Weighted cluster bounds for the Hubbard model on the triangular necklace at n = 1

Spin-½ electrons move on an infinite one-dimensional lattice with sites A, B and C in each cell. Each cell's bonds, with the far end's cell offset in brackets, are of three types:
  α (in triangles): A–B, A–C, with t = 1
  β (in triangles): B–C, with t = 1
  γ (backbone): A–A(1), with t = 0.5
Coordination numbers are 4 for A, and 2 for B and C.

  H = −Σ_bonds t T_ij + Σ_sites U d_i,

with T_ij = Σ_σ (c†_iσ c_jσ + h.c.), n_i = n_i↑ + n_i↓ and d_i = n_i↑ n_i↓. Here U = 4. There is n = 1 electron per site, and e is the ground-state energy per site. How well do clusters of 2 to 8 sites, and stars, bound e from below?

Bounds are rounded outwards (lower ones down, upper ones up), and levels are rounded down unless marked “about”. Unless stated otherwise, gaps and percentages come from the printed numbers.

Single bonds. Sharing each site's terms equally among its bonds writes H − μ Σ n_i, with μ = 2, as a sum of two-site operators h.
  α, 2 per cell (1 = A, 2 = B): h = −T_12 + d_1 + 2 d_2 − 0.5 n_1 − n_2. With N = 0 to 4 electrons the lowest levels are 0, −0.75 − 0.25√17 ≥ −1.7808, −0.75 − 0.25√73 ≥ −2.8861, −0.75 − 0.25√17 ≥ −1.7808 and 0.
  β, 1 per cell (1 = B, 2 = C): h = −T_12 + 2(d_1 + d_2) − (n_1 + n_2). The levels are 0, −2, −1 − √5 ≥ −3.2361, −2 and 0.
  γ, 1 per cell (1 = A, 2 = A): h = −0.5 T_12 + (d_1 + d_2) − 0.5(n_1 + n_2). The levels are 0, −1, −0.5 − 0.5√5 ≥ −1.6181, −1 and 0.
A cell has ⟨Σ n_i⟩ = 3, so e ≥ [2 × (−2.8861) − 3.2361 − 1.6181 + 2 × 3]/3 ≥ −1.5422.

Stars. Give each site its own terms, with μ = 2, and half of each of its bonds. Its neighbours then enter through a single orbital 2, with hopping ½√(Σt²).
  A: Σt² = 2 × 1² + 2 × 0.5², so h = −√0.625 T_12 + 4 d_1 − 2 n_1, with lowest levels 0, −1 − 0.25√26 ≥ −2.2748, −1 − 0.5√14 ≥ −2.8709, −1 − 0.25√26 ≥ −2.2748 and 0 for N = 0 to 4.
  B and C: Σt² = 2 × 1², so h = −√0.5 T_12 + 4 d_1 − 2 n_1, with lowest levels 0, −1 − 0.5√6 ≥ −2.2248, −1 − √3 ≥ −2.7321, −1 − 0.5√6 ≥ −2.2248 and 0 for N = 0 to 4.
So e ≥ [−2.8709 + 2 × (−2.7321) + 2 × 3]/3 ≥ −0.7784.

Upper bounds come from trial states. Uncorrelated sites, filled at random so as to minimize just the on-site terms, have energy 0. A Hartree–Fock state in a doubled cell (local spins up to 0.41, hardly any net spin) gives e ≤ −0.3934. Matrix-product states of bond dimension 16, 40 and 100 give e ≤ −0.4748, −0.4830 and −0.4832. A gap is the distance from a lower bound to −0.4832, relative to the energy 0.4832 gained over the uncorrelated sites.

Anderson's clusters. Averaging a ground state over the lattice's symmetries keeps its energy and gives equivalent terms equal means. The equivalent sites are B ~ C. So if a cluster operator h has the same total coefficient, for each type of term, as one cell of H − μ Σ n_i, then 3e − 3μ = ⟨h⟩, which is at least the lowest level λ of h over all sectors of particle number and Sᶻ. Each bound has its own best μ, and a cluster's means refer to a mixture of the lowest states of h with the right density. Several clusters (I, II, …) may share h, and then their λ add. In equal sharing, each of them counts once for every symmetric copy that it has per cell. The table gives the lower bound on e when each total is shared equally, and when the shares are optimized. Sites are named by position, so B1 is site B of cell 1.
row | sites | shape | bonds | largest sector | equal weights | optimized | gap | seconds
(a) | A0 B0 C0; A0 B0 A1 | triangle; path | 2α 1β; 1α 1γ | 9 | −1.0424 | −0.6458 | 34% | 0.1
(b) | A0 B0 C0 A1 | triangle, one dangling site | 2α 1β 1γ | 36 | −0.5905 | −0.5794 | 20% | <0.1
(c) | A0 B0 C0 A1 B1 | triangle, two dangling sites | 3α 1β 1γ | 100 | −0.7178 | −0.5720 | 18% | 0.2
(d) | A0 A1 B1 C1 A2 | triangle, two dangling sites | 2α 1β 2γ | 100 | −0.5761 | −0.5106 | 5.7% | 0.2
(e) | A0 B0 C0 A1 B1 C1 | two triangles | 4α 2β 1γ | 400 | −0.5640 | −0.5640 | 17% | 0.1
(f) | A0 B0 C0 A1 B1 C1 A2 | two triangles, one dangling site | 4α 2β 2γ | 1225 | −0.5402 | −0.5050 | 4.5% | 2
(g) | A0 B0 C0 A1 B1 C1 A2 B2 | two triangles, two dangling sites | 5α 2β 2γ | 4900 | −0.6332 | −0.5050 | 4.5% | 7
(h) | A0 A1 B1 C1 A2 B2 C2 A3 | two triangles, two dangling sites | 4α 2β 3γ | 4900 | −0.5436 | −0.4969 | 2.8% | 3
With equal weights (c), (g) and (h) each lose to some smaller cluster. Optimized, (d) with 5 sites beats every equal-weight row.

Number the sites as listed, from 1. Row (a) has bonds α 12 13, β 23 in I and α 12, γ 13 in II. Its optimized weights, at μ = 2.24, round to
  h on I = −1.7(T_12 + T_13)/2 − T_23 + 0.79 d_1 + 8.05(d_2 + d_3)/2 − 0.72 n_1 − 4.5(n_2 + n_3)/2.
  h on II = −0.3 T_12 − 0.5 T_13 + 2.47 d_1 + 0.74 d_3 − 0.05 d_2 − 1.18 n_1 − 0.34 n_3 + 0.02 n_2.
With 0, 1, 2, … electrons the lowest levels are about 0.00, −3.73, −6.544, −6.554, −6.13, −4.38, −1.60 on I; 0.00, −1.46, −2.103, −2.103, −2.104, −1.40, 0.16 on II. The proved minima give e ≥ [−6.5543 − 2.1039 + 2.24 × 3]/3 ≥ −0.6461. A separate certificate, not shown, has less rounded coefficients, and its own minima over all particle numbers give −0.6458.

Row (c) has bonds α 12 13 45, β 23, γ 14. Its optimized weights, at μ = 3.07, round to
  h = −1.9(T_12 + T_13)/2 − 0.1 T_45 − T_23 − 0.5 T_14 + 3.1 d_1 + 0.9 d_4 + 8(d_2 + d_3)/2 − 2.32 n_1 − 0.75 n_4 − 6.15(n_2 + n_3)/2 + 0.01 n_5.
The levels are about 0.00, −4.82, −8.77, −10.05, −10.927, −10.928, −10.921, −10.86, −10.20, −8.35, −6.42. The proved minimum gives e ≥ [−10.9285 + 3.07 × 3]/3 ≥ −0.5729. A separate certificate with less rounded coefficients gives −0.5720.

Row (d) has bonds α 23 24, β 34, γ 12 25. Its optimized weights, at μ = 2.94, round to
  h = −2(T_23 + T_24)/2 − T_34 − 0.5(T_12 + T_25)/2 + 0.5(d_1 + d_5)/2 + 3.5 d_2 + 8(d_3 + d_4)/2 − 0.42(n_1 + n_5)/2 − 2.52 n_2 − 5.88(n_3 + n_4)/2.
The levels are about 0.00, −4.82, −8.78, −9.79, −10.18, −10.352, −10.352, −10.314, −9.75, −7.70, −5.64. The proved minimum gives e ≥ [−10.3523 + 2.94 × 3]/3 ≥ −0.5108. A separate certificate with less rounded coefficients gives −0.5106.

Row (h) has bonds α 23 24 56 57, β 34 67, γ 12 25 58. In its certificate, at μ = 2.96, h is the sum over rows of the coefficient times the average of the operators.
operators | equal share | mean at equal shares (uncertified) | optimized coefficient, rounded
T_ij on γ bonds, total −0.5:
  T_12, T_58 | 2/3 | 0.76 | −0.24
  T_25 | 1/3 | 0.40 | −0.26
d_i on A, total 4:
  d_1, d_8 | 1/2 | 0.06 | 0.21
  d_2, d_5 | 1/2 | 0.11 | 3.79
n_i on A, total −2.96:
  n_1, n_8 | 1/2 | 1.04 | −0.22
  n_2, n_5 | 1/2 | 0.96 | −2.74
The terms that leave no choice add −2(T_23 + T_24 + T_56 + T_57)/4 − (T_34 + T_67)/2 + 8(d_3 + d_4 + d_6 + d_7)/4 − 5.92(n_3 + n_4 + n_6 + n_7)/4.
The levels are about 0.00, −2.54, −4.96, −7.01, −8.95, −9.62, −10.12, −10.25, −10.371, −10.368, −10.366, −10.25, −9.96, −9.02, −8.00, −6.98, −5.76. The proved minimum gives e ≥ [−10.3712 + 2.96 × 3]/3 ≥ −0.4971. A separate certificate with less rounded coefficients gives −0.4969. Equal weights let ⟨T_12⟩ exceed ⟨T_25⟩ by 0.36, and the optimum brings both to about 0.80.

Reweighting (h) gains 0.0467, or 77% of its gap at equal weights. By the unrounded bounds of separate runs, reweighting only n_i gives 7% of that gain, only T_ij gives 6% and only d_i gives 5%. Reweighting all but n_i gives 20%, all but T_ij gives 64% and all but d_i gives 11%.

The gap 0.0137 of (h) splits among the terms of H by the difference of their uncertified means:
term | coefficient per site | mean in the bound | in the best trial state | part of the gap
T_ij on α bonds | −2/3 | 0.43694 | 0.42039 | 0.01103
T_ij on β bonds | −1/3 | 1.35269 | 1.37073 | −0.00601
T_ij on γ bonds | −1/6 | 0.80214 | 0.64562 | 0.02609
d_i on A | 4/3 | 0.13759 | 0.12562 | −0.01596
d_i on B and C | 8/3 | 0.07334 | 0.07275 | −0.00157
These approximate parts add up to 0.01358.

Result: −0.4969 ≤ e ≤ −0.4832, a gap of 2.8%. The lower bound comes from the separate certificate for row (h). The best mean-field energy found, −0.3934, is too high by 0.0898 to 0.1035.